BN¹¹⁺ at a bond length of 1, lowest δ state: a moment bootstrap for the energy, and which identities to add

An electron moves around two fixed nuclei on the z axis: A, of charge 7, at z = −0.5, and B, of charge 5, at z = 0.5. Its distances are a from A and b from B. E is the lowest level with angular momentum 2 about the z axis. In atomic units, without the constant Coulomb energy between A and B,
  H = −∇²/2 + V, with V = −7/a − 5/b.
A large variational calculation gives E ≈ −6.39945 (computed), and the continuum for this symmetry starts at 0. The task is to prove a lower bound without a basis set.

The configurations are |a − b| ≤ 1 ≤ a + b. Let c = (a² + b² − 1)/(2ab), the cosine of the angle between the directions to A and B. The lowest state is unique and has no nodes beyond those that its symmetry forces, so it is χ times a function of a and b, where χ = (x + iy)². As ∇²χ = 0, ∇²(χf) = χΔf, where Δf = ∇²f + 2∇χ·∇f/χ. Then
  |∇a|² = 1, |∇b|² = 1, ∇a·∇b = c, Δa = 6/a, Δb = 6/b.

Let ψ be the lowest state, ⟨X⟩ the mean of X with weight |ψ|², and g = ∇ ln(ψ/χ). For any function f, ⟨f(H − E)⟩ = 0, which after integrating by parts reads
  ⟨f|g|²/2 + f(V − E) − Δf/4⟩ = 0.
For any vector field Y, integrating by parts gives
  ⟨Y·g + div Y/2⟩ = 0,
where div includes the weight |χ|², so that div(h∇v) = ∇h·∇v + hΔv. Here Y and ∇f must stay bounded near the charges, have no jumps, and grow at most like a power, so that no boundary term is left. The bootstrap keeps a few of these identities, forgets that they come from a wave function, and allows any probability distribution of the configuration and of g that satisfies them. The bound is the lowest energy of any allowed distribution. An identity that this distribution already satisfies can't improve it alone. One that it violates may not either, if other distributions tie with it. To prove a bound, add the identities with multipliers, so that f and Y become sums. Completing the square in g gives
  ⟨f(V − E) − Δf/4 + div Y/2 − |Y|²/(2f)⟩ ≤ 0, provided that f ≥ 0.
So if the function in these brackets is nowhere negative with E₀ in place of E, then (E − E₀)⟨f⟩ ≥ 0, and E ≥ E₀. “Proved” means that this was verified rigorously for all configurations by Bernstein subdivision. Proved bounds are rounded down, and the gaps and their percentages come from the bounds and E as printed. Limits are for ε → 0⁺, and a vanishing probability can still add to a mean that is large there. The distributions are rounded, so they meet even the kept identities only to within about 3% of their terms.

Each round scans a list of 30 simple identities for single additions, taking each f with its matching Y. It also looks for groups, by adding all the identities up to some degree and, if they gain, dropping the least useful in turn. It sets aside additions that gain too little, are numerically doubtful, or would bring more than 6 new identities or 17 in all. Of the rest it keeps the one with the largest estimate of ln(old gap/new gap)/(n + 1), even if another has a better bound. Here n is the number of identities added, and the gap is to the computed E. Any other additions shown are picked afterwards, and only if their bounds are worse and don't nearly tie. The tests on the distributions also come afterwards, and play no part in the choice.

Start with (1), (2) and (3):
  (1) f = 1: ⟨|g|²⟩/2 − 7⟨1/a⟩ − 5⟨1/b⟩ − E = 0.
  (2) Y = ∇a: ⟨∇a·g⟩ + 3⟨1/a⟩ = 0.
  (3) Y = ∇b: ⟨∇b·g⟩ + 3⟨1/b⟩ = 0.
With f = 1 and Y = 2.34∇a + 1.67∇b, E ≥ −8.05 is proved, which leaves a gap of 1.7 to the computed E.
The allowed distribution with the lowest energy is about this one (computed), which no wave function has:
  probability 1 at a = 2, b = 3 (on the axis, on the side of A), with g = −2.34∇a − 1.67∇b
  probability ε at a = 1 + ε, b = ε (at B), with g = −2.34∇a − 1.67∇b
  probability 0.83ε at a = ε, b = 1 + ε (at A), with g = −2.34∇a − 1.67∇b

Round 1. Some of the candidate identities, tested on this distribution with E = −8.05:
  (4) f = ab: ⟨ab|g|²⟩/2 − 3⟨a/b⟩/2 − 3⟨b/a⟩/2 − 5⟨a⟩ − 7⟨b⟩ − ⟨c⟩/2 − E⟨ab⟩ = 0.
    Here the left side is 48.2 − 2.5 − 3.5 − 10.0 − 21.0 − 0.5 + 48.3 ≈ 59.0.
  (5) Y = ab∇a: ⟨ab∇a·g⟩ + 7⟨b⟩/2 + ⟨ac⟩/2 = 0.
    Here the left side is −24.1 + 10.5 + 1.0 ≈ −12.6.
  (6) Y = ab∇b: ⟨ab∇b·g⟩ + 7⟨a⟩/2 + ⟨bc⟩/2 = 0.
    Here the left side is −24.1 + 7.0 + 1.5 ≈ −15.6.
  (7) f = b: ⟨b|g|²⟩/2 − 3⟨1/b⟩/2 − 5 − 7⟨b/a⟩ − E⟨b⟩ = 0.
    Here the left side is 24.1 − 2.0 − 5.0 − 16.3 + 24.2 ≈ 25.0.
  (8) Y = b∇a: ⟨b∇a·g⟩ + 3⟨b/a⟩ + ⟨c⟩/2 = 0.
    Here the left side is −12.0 + 7.0 + 0.5 ≈ −4.5.
  (9) Y = b∇b: ⟨b∇b·g⟩ + 7/2 = 0.
    Here the left side is −12.0 + 3.5 ≈ −8.5.
  (10) Y = a∇a: ⟨a∇a·g⟩ + 7/2 = 0.
    Here the left side is −8.02 + 3.50 ≈ −4.52.
  (11) f = a: ⟨a|g|²⟩/2 − 3⟨1/a⟩/2 − 7 − 5⟨a/b⟩ − E⟨a⟩ = 0.
    Here the left side is 16.1 − 2.0 − 7.0 − 8.3 + 16.1 ≈ 14.9.
  (12) Y = a∇b: ⟨a∇b·g⟩ + 3⟨a/b⟩ + ⟨c⟩/2 = 0.
    Here the left side is −8.02 + 5.00 + 0.50 ≈ −2.52.
Adding identities to those kept so far would give (computed):
  (4), (5) and (6): no gain (meaning under about 1% of what is left to gain)
  (7), (8) and (9): E ≥ −7.44
  (7), (8) and (10): E ≥ −6.52
  (10), (11) and (12): E ≥ −7.47
Keep (7), (8) and (10). Leaving one of them out would give, for example (computed):
  (7) and (8) alone: E ≥ −7.46
  (7) and (10) alone: no gain
With f = 1 + 1.07b and Y = (0.43 − 0.7a + 4.4b)∇a + 3.27∇b, E ≥ −6.523 is proved, which leaves a gap of 0.12.
The allowed distribution with the lowest energy is about this one (computed), which no wave function has:
  probability 0.8 at a = 1.16, b = 0.91 (on the side of B), with g = −1.84∇a − 1.66∇b
  probability 0.2 at a = 1.25, b = 2.25 (on the axis, on the side of A), with g = −2.77∇a − 0.96∇b
  probability 0.14ε at a = ε, b = 1 + ε (at A), with g = −2.33∇a − 1.58∇b

Round 2. Some of the candidate identities, tested on this distribution with E = −6.523:
  (9) as above.
    Here the left side is −3.63 + 3.50 ≈ −0.13.
  (13) f = a³: ⟨a³|g|²⟩/2 − 6⟨a⟩ − 5⟨a³/b⟩ − 7⟨a²⟩ − E⟨a³⟩ = 0.
    Here the left side is 8.7 − 7.1 − 7.7 − 9.7 + 10.7 ≈ −5.1.
  (14) Y = a³∇a: ⟨a³∇a·g⟩ + 9⟨a²⟩/2 = 0.
    Here the left side is −4.91 + 6.25 ≈ 1.34.
  (15) Y = a³∇b: ⟨a³∇b·g⟩ + 3⟨a³/b⟩ + 3⟨a²c⟩/2 = 0.
    Here the left side is −4.81 + 4.64 + 1.37 ≈ 1.20.
  (12) as above.
    Here the left side is −3.42 + 3.39 + 0.32 ≈ 0.29.
Adding identities to those kept so far would give (computed):
  (9): E ≥ −6.485
  (13), (14) and (15): E ≥ −6.519
  (12): E ≥ −6.464
Keep (12). With f = 1 + 0.696b and Y = (1.619 − 0.7a + 2.5b)∇a + (1.867 + 0.7a)∇b, E ≥ −6.466 is proved, which leaves a gap of 0.067.
The allowed distribution with the lowest energy is about this one (computed), which no wave function has:
  probability 0.755 at a = 1.05, b = 0.96 (on the side of B), with g = −1.97∇a − 1.56∇b
  probability 0.19 at a = 0.77, b = 1.77 (on the axis, on the side of A), with g = −2.47∇a − 1.08∇b
  probability 0.055 at a = 2.4, b = 1.4 (on the axis, on the side of B), with g = −1.74∇a − 1.8∇b
  probability 0.087ε at a = 1/ε, b = 1/ε + 1 (far away, on the axis, on the side of A), with g = −2.59∇a − 1.01∇b

Round 3. Some of the candidate identities, tested on this distribution with E = −6.466:
  (16) f = b²: ⟨b²|g|²⟩/2 − 7/2 − 7⟨b²/a⟩ − 5⟨b⟩ − E⟨b²⟩ = 0.
    Here the left side tends to +∞.
  (17) Y = b²∇b: ⟨b²∇b·g⟩ + 4⟨b⟩ = 0.
    Here the left side tends to −∞.
  (18) Y = b²∇a: ⟨b²∇a·g⟩ + 3⟨b²/a⟩ + ⟨bc⟩ = 0.
    Here the left side tends to −∞.
  (9) as above.
    Here the left side is −3.64 + 3.50 ≈ −0.14.
  (11) as above.
    Here the left side is 6.05 − 1.48 − 7.00 − 5.01 + 7.49 ≈ 0.05.
  (4) as above.
    Here the left side tends to +∞.
  (5) as above.
    Here the left side tends to −∞.
  (6) as above.
    Here the left side tends to −∞.
  (19) f = a²: ⟨a²|g|²⟩/2 − 7/2 − 5⟨a²/b⟩ − 7⟨a⟩ − E⟨a²⟩ = 0.
    Here the left side tends to +∞.
  (20) Y = a²∇a: ⟨a²∇a·g⟩ + 4⟨a⟩ = 0.
    Here the left side tends to −∞.
  (21) Y = a²∇b: ⟨a²∇b·g⟩ + 3⟨a²/b⟩ + ⟨ac⟩ = 0.
    Here the left side tends to −∞.
Adding identities to those kept so far would give (computed):
  (9): E ≥ −6.457
  (11): no gain
  (4), (5) and (6): E ≥ −6.436
  (16), (17) and (18): E ≥ −6.420
  (19), (20) and (21): E ≥ −6.434
Keep (16), (17) and (18). Leaving one of them out would give, for example (computed):
  (16) and (17) alone: E ≥ −6.429
  (16) and (18) alone: E ≥ −6.426
With f = 1 + 0.282b + 0.012b² and Y = (1.532 − 0.46a + 1.46b + 0.06b²)∇a + (1.562 + 0.36a − 0.1b²)∇b, E ≥ −6.42 is proved, which leaves a gap of 0.021.
The allowed distribution with the lowest energy is about this one (computed), which no wave function has:
  probability 0.372 at a = 0.74, b = 1.14 (on the side of A), with g = −2.19∇a − 1.27∇b
  probability 0.33 at a = 1.34, b = 1.71 (on the side of A), with g = −2.36∇a − 1.15∇b
  probability 0.23 at a = 1.11, b = 0.68 (on the side of B), with g = −1.71∇a − 1.6∇b
  probability 0.068 at a = 2.7, b = 1.7 (on the axis, on the side of B), with g = −1.95∇a − 1.48∇b
  probability 0.0022ε² at a = 1/ε + 1, b = 1/ε (far away, on the axis, on the side of B), with g = −5∇a + 8.33∇b

Round 4. Some of the candidate identities, tested on this distribution with E = −6.42:
  (20) as above.
    Here the left side is −4.91 + 4.63 ≈ −0.28.
  (11) as above.
    Here the left side is 5.87 − 1.47 − 7.00 − 4.92 + 7.42 ≈ −0.10.
  (5) as above.
    Here the left side is −4.87 + 4.41 + 0.40 ≈ −0.06.
Adding identities to those kept so far would give (computed):
  (20): E ≥ −6.4132
  (11): E ≥ −6.4184
  (5): E ≥ −6.4187
Keep (20). With f = 1 + 0.269b + 0.014b² and Y = (1.902 − 0.39a + 1.08b − 0.07a² + 0.08b²)∇a + (1.193 + 0.66a − 0.06b²)∇b, E ≥ −6.4136 is proved, which leaves a gap of 0.014.
The allowed distribution with the lowest energy is about this one (computed), which no wave function has:
  probability 0.37 at a = 0.7, b = 1.14 (on the side of A), with g = −2.21∇a − 1.19∇b
  probability 0.27 at a = 1.47, b = 1.82 (on the side of A), with g = −2.22∇a − 1.28∇b
  probability 0.19 at a = 1.07, b = 0.65 (on the side of B), with g = −1.81∇a − 1.59∇b
  probability 0.17 at a = 1.74, b = 1.34 (on the side of B), with g = −1.88∇a − 1.61∇b

Round 5. Some of the candidate identities, tested on this distribution with E = −6.4136:
  (22) f = ab²: ⟨ab²|g|²⟩/2 − 7⟨a⟩/2 − 3⟨b²/a⟩/2 − 5⟨ab⟩ − 7⟨b²⟩ − ⟨bc⟩ − E⟨ab²⟩ = 0.
    Here the left side is 12.2 − 4.0 − 2.3 − 7.7 − 12.3 − 0.9 + 14.5 ≈ −0.5.
  (23) Y = ab²∇a: ⟨ab²∇a·g⟩ + 7⟨b²⟩/2 + ⟨abc⟩ = 0.
    Here the left side is −7.18 + 6.16 + 1.13 ≈ 0.11.
  (24) Y = ab²∇b: ⟨ab²∇b·g⟩ + 4⟨ab⟩ + ⟨b²c⟩/2 = 0.
    Here the left side is −6.77 + 6.18 + 0.63 ≈ 0.04.
  (19) as above.
    Here the left side is 7.85 − 3.50 − 5.99 − 8.09 + 9.60 ≈ −0.13.
  (21) as above.
    Here the left side is −4.37 + 3.60 + 0.79 ≈ 0.02.
  (4) as above.
    Here the left side is 8.14 − 1.47 − 1.77 − 5.78 − 8.85 − 0.31 + 9.92 ≈ −0.12.
  (5) as above.
    Here the left side is −4.80 + 4.43 + 0.39 ≈ 0.02.
  (6) as above.
    Here the left side is −4.50 + 4.04 + 0.43 ≈ −0.03.
  (9) as above.
    Here the left side is −3.51 + 3.50 ≈ −0.01.
Adding identities to those kept so far would give (computed):
  (22), (23) and (24): E ≥ −6.4110
  (19) and (21): no gain
  (4), (5) and (6): E ≥ −6.4094
  (4) and (9): E ≥ −6.4090
Keep (4) and (9). Leaving one of them out would give, for example (computed):
  (4) alone: no gain
  (9) alone: E ≥ −6.4110
With f = 1 + 0.03b − 0.017ab + 0.031b² and Y = (1.7807 − 0.34a + 0.8b − 0.06a² − 0.06b²)∇a + (1.2496 + 0.5a − 0.45b + 0.07b²)∇b, E ≥ −6.4094 is proved, which leaves a gap of 0.010.
The allowed distribution with the lowest energy is about this one (computed), which no wave function has:
  probability 0.32 at a = 0.69, b = 1.08 (on the side of A), with g = −2.19∇a − 1.13∇b
  probability 0.29 at a = 1.74, b = 1.63 (on the side of B), with g = −1.99∇a − 1.45∇b
  probability 0.23 at a = 1.17, b = 0.74 (on the side of B), with g = −1.82∇a − 1.5∇b
  probability 0.16 at a = 1.19, b = 1.85 (on the side of A), with g = −2.28∇a − 1.11∇b

Round 6. Some of the candidate identities, tested on this distribution with E = −6.4094:
  (6) as above.
    Here the left side is −4.62 + 4.15 + 0.44 ≈ −0.03.
  (21) as above.
    Here the left side is −4.51 + 3.68 + 0.82 ≈ −0.01.
  (19) as above.
    Here the left side is 7.9 − 3.5 − 6.1 − 8.3 + 10.1 ≈ 0.1.
  (5) as above.
    Here the left side is −4.92 + 4.50 + 0.41 ≈ −0.01.
  (11) as above.
    Here the left side is 5.81 − 1.44 − 7.00 − 4.90 + 7.59 ≈ 0.06.
Adding identities to those kept so far would give (computed):
  (6): E ≥ −6.4081
  (6), (19) and (21): E ≥ −6.4069
  (5): E ≥ −6.4089
  (11): no gain
Keep (6), (19) and (21). Leaving one of them out would give, for example (computed):
  (6) and (21) alone: E ≥ −6.4080
  (6) and (19) alone: E ≥ −6.4073
With f = 1 + 0.016b + 0.04a² − 0.054ab + 0.028b² and Y = (1.9073 − 0.37a + 0.546b + 0.02a² − 0.005b²)∇a + (1.114 + 0.58a − 0.3b + 0.07a² − 0.2ab + 0.066b²)∇b, E ≥ −6.4072 is proved, which leaves a gap of 0.0078.
One more round was tried, but did not end in a better proved bound.

With 16 identities, the gap is 0.47% of the first one, and 0.12% of the binding energy.